An image state outside a metal

The image charge is 1, and its plane lies β = 0.5 behind the wall, so v = 0.25/(z + 0.5). In atomic units H = −½ d²/dz² + V on the continuum z > 0, with a hard wall at 0 and V = −v. Enclose E, the second level.

Bounds are rounded outwards (lower ones down, upper ones up), and coefficients so as to lower each tangent and raise the parabola. Gaps and percentages come from the printed numbers.

Near 0, v ≈ 0.5 − z, and far out v ≈ 0.25/z − 0.125/z². Since V ≥ −0.25/z, the Coulomb level with one node, n = 2, gives E ≥ −0.25²/(2·2²) = −1/128. V is convex in 1/z, so it lies above its tangent at z = 17, −0.00041 − 0.236/z. Hence E ≥ −0.00041 − 0.236²/(2·2²) ≥ −0.00738. V is concave in z², so it lies below the parabola −0.00755 + 0.000001042z² that touches at z = 49. Its frequency is ω = √0.000002084, so E ≤ −0.00755 + 3.5ω ≤ −0.00249.

Some values, each from the unrounded v:
z | z·v | V | tangent | parabola
0.8 | 0.154 | −0.192 | −0.295 | −0.00755
3 | 0.214 | −0.0714 | −0.0791 | −0.00754
7 | 0.233 | −0.0333 | −0.0341 | −0.00750
10 | 0.238 | −0.0238 | −0.0240 | −0.00745
20 | 0.244 | −0.0122 | −0.0122 | −0.00713
30 | 0.246 | −0.00820 | −0.00828 | −0.00661
40 | 0.247 | −0.00617 | −0.00631 | −0.00588
70 | 0.248 | −0.00355 | −0.00378 | −0.00244
100 | 0.249 | −0.00249 | −0.00277 | 0.00287

Temple's E ≥ ⟨H⟩ − variance/(ρ − ⟨H⟩) needs a floor ρ under all but two levels. The tangent at z = 37, with n = 3, gives −0.000089 − 0.2434²/(2·3²) ≥ −0.003381. That is used as ρ.

Lehmann's and Ritz's bounds from z (1 + αz)exp(−αz), with a geometric sequence of α chosen afresh in each row. The moments (uncertified) are Ritz's, and the variance is that of the mixture with the highest Temple bound. Gaps are relative to the binding at the best upper bound.
functions | first α | ratio | ⟨z⟩ | ⟨v⟩ | variance | lower | upper | gap/binding | seconds, given the α
2 | 0.076 | 3 | 33.6 | 0.00990 | 6.4e-6 | −0.0086 | −0.0064 | 0.33 | 0.02
3 | 0.089 | 3 | 28.3 | 0.0127 | 1.1e-6 | −0.00697 | −0.00664 | 0.049 | 0.02
4 | 0.1 | 2 | 28.2 | 0.0124 | 4.0e-7 | −0.00680 | −0.00667 | 0.019 | 0.02
6 | 0.1 | 2 | 28.1 | 0.0124 | 1.5e-8 | −0.0066816 | −0.0066773 | 6.4e-4 | 0.03
9 | 0.05 | 2 | 27.7 | 0.0126 | 4.6e-9 | −0.00668138 | −0.00668047 | 1.4e-4 | 0.04
13 | 0.05 | 1.5 | 27.6 | 0.0126 | 2.7e-10 | −0.006681041 | −0.006680995 | 6.9e-6 | 0.05
18 | 0.05 | 1.3 | 27.6 | 0.0126 | 5.7e-13 | −0.00668100605 | −0.00668100587 | 2.7e-8 | 0.06

So −0.00668100605 ≤ E ≤ −0.00668100587. Half of the variance comes from z < 1.7 with two functions, and from z < 0.45 with 18. Relative to the binding energy, the earlier lower bounds fall short of the best upper one by 17% (Coulomb) and 10% (tangent). The state is bound by about 182 meV, 1.5 nm above the wall on average.

Some low levels:
level | tangent | parabola | lower | upper
1 | −0.02551 | −0.01255 | −0.0231667 | −0.0231655
2 | −0.00738 | −0.00249 | −0.0066811 | −0.0066810
3 | −0.003381 | −0.001023 | −0.0031238 | −0.0031234
4 | −0.001925 | −0.000552 | −0.0018036 | −0.0018029
The first two levels' upper bounds give binding energies in the ratio 3.5, against 4 for 1/z.